Bound states of a waveguide dead end with one lead

· A · ↑ · ·
B C D E · ·
· · F · · ·
G H I J K L
M N · O P Q
· R · · S ·

A to S are unit squares. The arrow continues its row or column to infinity. With hard walls, bound the eigenvalues λₙ of −∇² below the continuum.

Bounds are rounded outwards (lower ones down, upper ones up). Gaps and binding energies come from the printed numbers.

The lead is 1 wide, so the continuum's edge is π² = 9.869604. Cutting off the lead and separating these pieces, with Neumann conditions on all sides that aren't entirely wall, can only lower any level that lies below the edge:

piece | size | hard on | levels/π²
AC, JO | 1×2 | bottom, top | 0 + (1/2)² = 1/4; too high: 0 + 1 = 1
B | 1×1 | left, bottom, top | too high: (1/2)² + 1 = 5/4
DFI | 1×3 | bottom, top | 0 + (1/3)² = 1/9; 0 + (2/3)² = 4/9; too high: 0 + 1 = 1
E | 1×1 | right, bottom | (1/2)² + (1/2)² = 1/2; too high: (1/2)² + (3/2)² = 5/2
GHMN | 2×2 | left, top | (1/4)² + (1/4)² = 1/8; (1/4)² + (3/4)² = 5/8; (3/4)² + (1/4)² = 5/8; too high: (3/4)² + (3/4)² = 9/8
KLPQ | 2×2 | right, top | (1/4)² + (1/4)² = 1/8; (1/4)² + (3/4)² = 5/8; (3/4)² + (1/4)² = 5/8; too high: (3/4)² + (3/4)² = 9/8
R, S | 1×1 | left, right, bottom | too high: 1 + (1/2)² = 5/4

With eleven values below 1, at most eleven levels lie there. Hard walls around GHMN (2×2, with 1/2) and JKLOPQ (3×2, with 13/36 and 25/36) prove at least three.

Cut each lead off. A hard wall at the cut raises the levels. A Robin wall with the coefficient κ = √(t − ε), where t is that lead's threshold, can only lower any level that lies below the energy ε. With ε at the edge, finite elements (Lehmann–Goerisch from below, Ritz from above) bracket the count:

lead kept, in widths | Robin levels ≥ | hard levels ≤ | count | time
0 | 3.219, 4.464, 6.370, 6.859, 8.070, 8.496, 9.141, 10.32 | 3.220, 4.465, 6.374, 7.267, 8.085, 9.126, 9.558, 10.35 | 7 | 0.7 s
1/2 | 3.219, 4.464, 6.372, 7.095, 8.078, 8.804, 9.147, 10.32 | 3.220, 4.465, 6.373, 7.155, 8.082, 9.081, 9.223, 10.34 | 7 | 0.8 s
3/2 | 3.219, 4.464, 6.372, 7.124, 8.079, 8.920, 9.154, 10.29 | 3.220, 4.465, 6.373, 7.128, 8.081, 8.965, 9.163, 10.34 | 7 | 0.8 s

Putting ε at each level gives the lower bounds below, and trial tails that decay at the rate κ give the upper ones. Binding is the edge minus the upper bound.

n | κ | lower | upper | binding/edge | gap/binding
1 | 2.578 | 3.21908 | 3.21911 | 67.4% | 0.00045%
2 | 2.324 | 4.46470 | 4.46473 | 54.8% | 0.00056%
3 | 1.869 | 6.37258 | 6.37275 | 35.4% | 0.0049%
4 | 1.656 | 7.12565 | 7.12605 | 27.8% | 0.015%
5 | 1.337 | 8.07988 | 8.08030 | 18.1% | 0.023%
6 | 0.9628 | 8.94203 | 8.94232 | 9.40% | 0.031%
7 | 0.8435 | 9.15753 | 9.15780 | 7.21% | 0.038%

So exactly seven levels lie below the edge. The maps give the trial probabilities in percent (uncertified), with the sign of ψ, or ± where both signs matter.

n = 1, with under 1% in the lead:
 · <1  ·  ·  ·  ·
<1 <1 <1 <1  ·  ·
 ·  · <1  ·  ·  ·
<1 <1 <1 11 26  8
<1 <1  · 10 35  9
 · <1  ·  ·  1  ·

n = 2, with under 1% in the lead:
  ·  <1   ·   ·   ·   ·
 <1  <1  <1  <1   ·   ·
  ·   ·  <1   ·   ·   ·
+20 +28  +2  <1  <1  <1
+21 +28   ·  <1  <1  <1
  ·  +1   ·   ·  <1   ·

n = 3, with under 1% in the lead (rounding makes the sum 98%):
  ·  <1   ·   ·   ·   ·
 <1  <1  <1  <1   ·   ·
  ·   ·  +1   ·   ·   ·
 <1  <1  +8 +27  ±8 −15
 <1  <1   · +15  ±8 −16
  ·  <1   ·   ·  <1   ·

n = 4, with 2% in the lead:
  ·  +4   ·   ·   ·   ·
 +2 +28 +40  +9   ·   ·
  ·   · +10   ·   ·   ·
 <1  <1  +2  <1  <1  +1
 <1  <1   ·  −1  <1  +1
  ·  <1   ·   ·  <1   ·

n = 5, with under 1% in the lead:
  ·  −1   ·   ·   ·   ·
 −1  −6  −1  <1   ·   ·
  ·   ·  +9   ·   ·   ·
 −1  +8 +42  ±4  ±2  +6
 −3  ±2   ·  −4  −6  +3
  ·  <1   ·   ·  −1   ·

n = 6, with 11% in the lead:
  ·  +8   ·   ·   ·   ·
 +6 +30 −12 −22   ·   ·
  ·   ·  −2   ·   ·   ·
 <1  <1  +1  +1  +1  +1
 <1  <1   ·  −1  −3  <1
  ·  <1   ·   ·  −1   ·

n = 7, with 2% in the lead:
  ·  <1   ·   ·   ·   ·
 <1  +1  −1  −3   ·   ·
  ·   ·  +1   ·   ·   ·
 <1  +3  +5  −8 −17  −8
 −1  ±1   ·  ±3 +33  ±2
  ·  <1   ·   · +11   ·